Smearing bounds for a quantum plasma of three species

Point charges Z fill space on a rigid background of charge density −3/(4πr_s³), with Coulomb forces, in Hartree units. We bound the ground-state energy per particle, ε, at r_s = 0.08, 0.3, 3 and 6.

Species | Fixed share | Z | Mass | Statistics
A | 0.2 | 1 | 1 | Fermi, one flavour
B | 0.6 | 2 | 2 | Fermi, one flavour
C | 0.2 | 5 | 4 | Fermi, two flavours

Bounds are rounded outwards (lower ones down, upper ones up) unless marked "about", and each species' trial energy is rounded up. Gaps come from the printed numbers.

Following Lieb and Narnhofer, smear each charge over a radius R, with a share Q(y) of it within yR. By Newton's theorem that lowers the repulsion, and with the self-energies Z²α/R added the electrostatic energy is positive. Here α = (1 + ∫₀¹Q²/y² dy)/2. The background costs ZβR²/(2r_s³) more, with β = ∫₀¹y² dQ. The best R = r_s∛(Zα/β) bounds the potential energy by −cZ^(5/3)/r_s, where c = (3/2)∛(α²β).

(a) The density ∝ y(1 + 2y)(1 − y⁴) has Q = (90/109)y⁴ + (144/109)y⁵ − (45/109)y⁸ − (80/109)y⁹, so Q²/y² = (8100/11881)y⁶ + (25920/11881)y⁷ + (20736/11881)y⁸ − (8100/11881)y¹⁰ − (27360/11881)y¹¹ − (23040/11881)y¹² + (2025/11881)y¹⁴ + (7200/11881)y¹⁵ + (6400/11881)y¹⁶. Then 2α = 1 + 8100/83167 + 3240/11881 + 2304/11881 − 8100/130691 − 2280/11881 − 23040/154453 + 135/11881 + 450/11881 + 6400/201977 = 251084850/202178977, and β = 60/109 + 720/763 − 36/109 − 720/1199 = 4728/8393. So ∛(α/β) = 1.033 and c ≤ 0.9017.

(b) The density ∝ (1 − y)/y² has Q = 2y − y², so Q²/y² = 4 − 4y + y². Then 2α = 1 + 4 − 2 + 1/3 = 10/3, and β = 2/3 − 1/2 = 1/6. So ∛(α/β) = 2.154 and c ≤ 1.1604.

(c) The density ∝ y(1 + y)(1 − y)² has Q = (105/11)y⁴ − (84/11)y⁵ − (70/11)y⁶ + (60/11)y⁷, so Q²/y² = (11025/121)y⁶ − (17640/121)y⁷ − (7644/121)y⁸ + (24360/121)y⁹ − (5180/121)y¹⁰ − (8400/121)y¹¹ + (3600/121)y¹². Then 2α = 1 + 1575/121 − 2205/121 − 2548/363 + 2436/121 − 5180/1331 − 700/121 + 3600/1573 = 78799/51909, and β = 70/11 − 60/11 − 105/22 + 140/33 = 25/66. So ∛(α/β) = 1.261 and c ≤ 0.9031.

The uniform ball has α = β = 3/5 and c = 9/10, the best of these. Here ⟨Z^(5/3)⟩ = 0.2 + 0.6 × 3.1748 + 0.2 × 14.620 = 5.0289, which one radius for all would raise to ∛(⟨Z²⟩²⟨Z⟩) = ∛(7.6² × 2.4) = 5.1754. Ideal Fermi seas bound the kinetic energy by (0.2 × 0.33464 + 0.6 × 0.34804 + 0.2 × 0.052702)/r_s² = 0.28629/r_s². From above, fermions take the best of a Fermi sea, a polarized one and a polarized determinant of Gaussians on a bcc lattice. The species are either mixed but independent, or apart in neutral domains, and the table has each one's energy per particle.

r_s | 0.08 | 0.3 | 3 | 6
ε ≥, uniform balls of one radius | −13.50 | −12.35 | −1.521 | −0.7684
ε ≥, (a) | −11.95 | −11.94 | −1.480 | −0.7479
ε ≥, (b) | −28.22 | −16.28 | −1.914 | −0.9647
ε ≥, (c) | −12.04 | −11.96 | −1.483 | −0.7490
ε ≥, uniform balls with R ∝ ∛Z | −11.85 | −11.91 | −1.477 | −0.7464
A mixed | 49.14 (sea) | 2.88 (sea) | −0.046 (sea) | −0.0358 (crystal)
B mixed | 36.20 (sea) | −0.98 (sea) | −0.548 (crystal) | −0.3038 (crystal)
C mixed | −74.56 (crystal) | −26.02 (crystal) | −3.052 (crystal) | −1.5568 (crystal)
ε ≤, mixed | 16.64 | −5.21 | −0.948 | −0.5008
A apart | 266.85 (sea) | 17.57 (sea) | 0.003 (sea) | −0.0474 (sea)
B apart | 63.42 (sea) | 0.03 (sea) | −0.659 (crystal) | −0.3719 (crystal)
C apart | −89.89 (crystal) | −33.42 (crystal) | −4.043 (crystal) | −2.0689 (crystal)
ε ≤, apart | 73.45 | −3.15 | −1.203 | −0.6464
best gap/(0.9⟨Z^(5/3)⟩/r_s) | 50% | 44% | 18% | 13%

With each species in its own neutral domain, the kinetic bound becomes about 0.70118/r_s², so ε ≥ 52.98 at r_s = 0.08. That exceeds the upper bound, so there they don't separate in that way.